Density-matrix bounds for HBSH⁺ as S–B–H1 bends, (8e, 8o)

The model geometry is planar Cs, with these bond lengths in Å: B–S 1.68; B–H1 1.19; S–H2 1.37. Angles: S–B–H1 180°, H2–S–B 88°. From there the angle S–B–H1 is set to θ = 90°, 105°, 120°, 135°, 150°, 165° and 180°, the two arms turning rigidly in the molecular plane, so that the dihedral H2–S–B–H1 is 180°. At each point H is the Coulomb Hamiltonian of 8 electrons in the 8 natural orbitals of a ¹A′ CASSCF/cc-pVDZ solution, with 7 inner orbitals (6 a′, 1 a″) kept full. This finite model is defined by its integrals in double precision, and its lower bounds say nothing about the continuum.

Orbitals at 165° (Cs labels; main atomic weights):
1 (a′): σ(B–S, B–H, S–H); S 3p 39%, B 2s 21%, H2 1s 17%
2 (a′): σ(B–H1); B 2p 34%, H1 1s 30%, S 3p 15%
3 (a″): π(B–S); S 3p 78%, B 2p 21%
4 (a′): σ(B–S); S 3p 64%, S 3s 16%
5 (a″): π*(B–S); B 2p 59%, S 3p 20%, non-valence 21%
6 (a′): σ*(B–S); S 3p 27%, B 2s 26%, B 2p 19%, non-valence 15%
7 (a′): mixed; B 2p 34%, S 3p 24%, non-valence 30%
8 (a′): σ*(B–H1); H1 1s 49%, B 2p 23%, non-valence 10%

E(θ) is H's lowest singlet eigenvalue, in millihartree (mEh) from −423.069 hartree. The correlation energy will mean its depth below the restricted Hartree–Fock solution of H that is reached from Φ, the closed-shell determinant of these orbitals with most weight in that state. How do the lower bounds hold up along this path, and do MP2 or coupled cluster fall below them?

Energy bounds are rounded outwards (lower ones down, upper ones up), and MP2, CCSD and CCSD(T) energies towards E. The bounds' gaps, and the percentages that follow, come from the printed numbers.

⟨H⟩ is linear in the one- and two-electron density matrices (the moments), so its minimum under conditions that every state obeys is a lower bound, here certified in interval arithmetic. The minimizing moments are called the optimum. With annihilators a, occupations n = a†a and their total N, ⟨B†B⟩ ≥ 0 for any linear combination B of monomials aa (D), a†a† (Q) or a†a (G). For aaa (T1) or a†aa (T2), the three-electron terms cancel in ⟨B†B + BB†⟩ ≥ 0. The moments are spin-invariant, and obey the sum rules ⟨X(N − 8)⟩ = ⟨XS_z⟩ = 0 for X = 1 or a†a.

Full CI gives the trial state Ψ (¹A′), which is numerically exact, so the gaps below are the lower bounds' own slack.
θ | natural occupations | weight of Φ | correlation energy | E ≤
90° | 1.98 1.96 1.95 1.95 0.06 0.05 0.04 0.02 | 0.92 | 94.2 | 26.761
105° | 1.98 1.96 1.96 1.95 0.05 0.04 0.03 0.02 | 0.93 | 89.3 | −11.894
120° | 1.98 1.97 1.96 1.95 0.04 0.04 0.03 0.02 | 0.93 | 85.4 | −39.445
135° | 1.98 1.97 1.96 1.95 0.04 0.04 0.02 0.02 | 0.94 | 82.2 | −58.689
150° | 1.98 1.98 1.97 1.96 0.04 0.04 0.02 0.02 | 0.94 | 79.6 | −71.214
165° | 1.98 1.98 1.97 1.96 0.04 0.03 0.02 0.02 | 0.95 | 77.7 | −77.962
180° | 1.98 1.98 1.97 1.96 0.04 0.03 0.02 0.02 | 0.95 | 76.3 | −79.484

Lower bounds, with each gap as a share of the correlation energy:
θ | DQ | DQG | DQG+T1 | DQG+T1+T2
90° | −455 (511%) | 11.80 (16%) | 22.23 (4.8%) | 26.307 (0.48%)
105° | −422 (459%) | −24.70 (14%) | −15.62 (4.2%) | −12.254 (0.40%)
120° | −418 (443%) | −50.91 (13%) | −42.74 (3.9%) | −39.749 (0.36%)
135° | −420 (440%) | −69.42 (13%) | −61.70 (3.7%) | −58.959 (0.33%)
150° | −423 (442%) | −81.51 (13%) | −74.00 (3.5%) | −71.461 (0.31%)
165° | −423 (444%) | −87.99 (13%) | −80.56 (3.3%) | −78.192 (0.30%)
180° | −420 (446%) | −89.36 (13%) | −81.98 (3.3%) | −79.707 (0.29%)
mean seconds | 0.2 | 0.4 | 0.7 | 5.1

Next is the DQG optimum, uncertified. An eigenvalue is the least value of a condition's mean square over B with coefficients of norm 1 (– if above −10⁻⁵).
θ | DQG gap | largest difference from Ψ's occupations | T1 eigenvalue | T2 eigenvalue | gap closed by T1
90° | 14.961 | 0.014 | −0.014 | −0.018 | 70%
105° | 12.806 | 0.013 | −0.011 | −0.016 | 71%
120° | 11.465 | 0.012 | −0.010 | −0.014 | 71%
135° | 10.731 | 0.011 | −0.010 | −0.013 | 72%
150° | 10.296 | 0.011 | −0.0097 | −0.012 | 73%
165° | 10.028 | 0.010 | −0.0092 | −0.012 | 74%
180° | 9.876 | 0.0099 | −0.0089 | −0.011 | 75%

At 90°, where the DQG gap is largest in mEh, Ψ has the leading weights |22220000⟩ 0.921, |20220200⟩ 0.0097, |21211100⟩ 0.0094 (digits are occupations of that point's natural orbitals, in order). The DQG optimum violates T2, for example on orbitals 2 [π(B–S)], 6 [π*(B–S)] and 7 [σ*(B–S, B–H, S–H)]. For B = a†₇↑a₆↑a₂↑ (braces are anticommutators), {B†, B} = n₂↑n₆↑(1−n₇↑) + (1−n₂↑)(1−n₆↑)n₇↑ = n₇↑ + n₂↑n₆↑ − n₂↑n₇↑ − n₆↑n₇↑ has the mean 0.004 in Ψ, but −0.003 in that optimum. Alone, this inequality gives E ≥ 11.93, closing 0.9% of the gap.

That optimum also violates T1, for example on orbitals 2 [π(B–S)], 4 [σ(B–S, B–H1)] and 6 [π*(B–S)]. Take B₁ = a₆↑a₄↓a₄↑ and B₂ = a₆↑a₂↓a₂↑.
rounded mean of | Ψ | DQG
{B₁†, B₁} = n₄↑n₄↓n₆↑ + (1−n₄↑)(1−n₄↓)(1−n₆↑) = 1 − n₄↑ − n₄↓ − n₆↑ + n₄↑n₄↓ + n₄↑n₆↑ + n₄↓n₆↑ | 0.0234 | 0.0220
{B₂†, B₂} = n₂↑n₂↓n₆↑ + (1−n₂↑)(1−n₂↓)(1−n₆↑) | 0.0037 | −0.0005
{B₁†, B₂} = [n₆↑ + (1−n₆↑)]a†₄↑a†₄↓a₂↓a₂↑ = a†₄↑a†₄↓a₂↓a₂↑ | 0.0069 | 0.0079
The last column's −0.0005 for B₂ is already impossible, and the cross term makes it worse. For B = B₁ − 2B₂, ⟨B†B + BB†⟩ = 0.0220 − 4×0.0005 − 4×0.0079 = −0.0116, against 0.0106 in Ψ. Alone, this 2×2 block gives E ≥ 11.90, closing 0.7% of the gap.

At 165°, Ψ has the leading weights |22220000⟩ 0.945, |22111100⟩ 0.0094, |22022000⟩ 0.0085. The DQG optimum violates T1, for example on orbitals 3 [π(B–S)], 4 [σ(B–S)] and 5 [π*(B–S)]. Take B₁ = a₅↑a₄↓a₄↑ and B₂ = a₅↑a₃↓a₃↑.
rounded mean of | Ψ | DQG
{B₁†, B₁} = n₄↑n₄↓n₅↑ + (1−n₄↑)(1−n₄↓)(1−n₅↑) = 1 − n₄↑ − n₄↓ − n₅↑ + n₄↑n₄↓ + n₄↑n₅↑ + n₄↓n₅↑ | 0.0206 | 0.0196
{B₂†, B₂} = n₃↑n₃↓n₅↑ + (1−n₃↑)(1−n₃↓)(1−n₅↑) | 0.0036 | −0.0010
{B₁†, B₂} = [n₅↑ + (1−n₅↑)]a†₄↑a†₄↓a₃↓a₃↑ = a†₄↑a†₄↓a₃↓a₃↑ | 0.0066 | 0.0075
The last column's −0.0010 for B₂ is already impossible, and the cross term makes it worse. For B = B₁ − 2B₂, ⟨B†B + BB†⟩ = 0.0196 − 4×0.0010 − 4×0.0075 = −0.0144, against 0.0086 in Ψ. Alone, this 2×2 block gives E ≥ −87.78, closing 2.1% of the gap.

That optimum also violates T2, for example on orbitals 3 [π(B–S)], 4 [σ(B–S)], 5 [π*(B–S)] and 6 [σ*(B–S)]. Take B₁ = a†₅↓a₅↑a₄↑ and B₂ = a†₆↓a₅↑a₃↑.
rounded mean of | Ψ | DQG
{B₁†, B₁} = n₄↑n₅↑(1−n₅↓) + (1−n₄↑)(1−n₅↑)n₅↓ = n₅↓ + n₄↑n₅↑ − n₄↑n₅↓ − n₅↑n₅↓ | 0.0086 | 0.0082
{B₂†, B₂} = n₃↑n₅↑(1−n₆↓) + (1−n₃↑)(1−n₅↑)n₆↓ | 0.0037 | 0.0000
{B₁†, B₂} = −[n₅↑ + (1−n₅↑)]a†₄↑a†₆↓a₅↓a₃↑ = −a†₄↑a†₆↓a₅↓a₃↑ | −0.0038 | −0.0053
In the last column B₂ has a mean square of about zero, which by Cauchy–Schwarz leaves no room for such a cross term. For B = B₁ + 2B₂, ⟨B†B + BB†⟩ = 0.0082 + 4×0.0000 − 4×0.0053 = −0.0130, against 0.0082 in Ψ. Alone, this 2×2 block gives E ≥ −87.85, closing 1.4% of the gap.

At 180°, Ψ has the leading weights |22220000⟩ 0.947, |22111100⟩ 0.0090, |22022000⟩ 0.0086. The DQG optimum violates T1, for example on orbitals 3 [π(B–S)], 4 [σ(B–S)] and 5 [π*(B–S)]. Take B₁ = a₅↑a₄↓a₄↑ and B₂ = a₅↑a₃↓a₃↑.
rounded mean of | Ψ | DQG
{B₁†, B₁} = n₄↑n₄↓n₅↑ + (1−n₄↑)(1−n₄↓)(1−n₅↑) = 1 − n₄↑ − n₄↓ − n₅↑ + n₄↑n₄↓ + n₄↑n₅↑ + n₄↓n₅↑ | 0.0201 | 0.0193
{B₂†, B₂} = n₃↑n₃↓n₅↑ + (1−n₃↑)(1−n₃↓)(1−n₅↑) | 0.0036 | −0.0009
{B₁†, B₂} = [n₅↑ + (1−n₅↑)]a†₄↑a†₄↓a₃↓a₃↑ = a†₄↑a†₄↓a₃↓a₃↑ | 0.0065 | 0.0076
The last column's −0.0009 for B₂ is already impossible, and the cross term makes it worse. For B = B₁ − 2B₂, ⟨B†B + BB†⟩ = 0.0193 − 4×0.0009 − 4×0.0076 = −0.0147, against 0.0085 in Ψ. Alone, this 2×2 block, the better of two tried, gives E ≥ −89.15, closing 2.1% of the gap.

MP2, CCSD (iterated from the CISD amplitudes) and CCSD(T) are floating-point values for the same H, on the restricted Hartree–Fock solution that Φ relaxes to.
θ | HOMO–LUMO gap (hartree) | MP2 | CCSD | CCSD(T)
90° | 0.53 | 47.3 | 28.01 | 27.15
105° | 0.57 | 6.5 | −10.86 | −11.53
120° | 0.61 | −22.7 | −38.52 | −39.11
135° | 0.64 | −43.0 | −57.86 | −58.37
150° | 0.65 | −56.3 | −70.45 | −70.92
165° | 0.65 | −63.7 | −77.25 | −77.67
180° | 0.65 | −65.5 | −78.81 | −79.20
All the values shown lie above the upper bounds, and so above E.

One point's lower bound and another's upper bound enclose E(90°) − E(180°), which the trial energies put at 106.245.
conditions | at least | at most | width over that
DQG | 11.80 − (−79.484) = 91.284 | 26.761 − (−89.36) = 116.121 | 23%
DQG+T1 | 22.23 − (−79.484) = 101.714 | 26.761 − (−81.98) = 108.741 | 6.6%
DQG+T1+T2 | 26.307 − (−79.484) = 105.791 | 26.761 − (−79.707) = 106.468 | 0.64%
DQG+T1+T2 proves that 180° is the lowest of these points in this orbital space, whereas DQG+T1 cannot rule out 165°.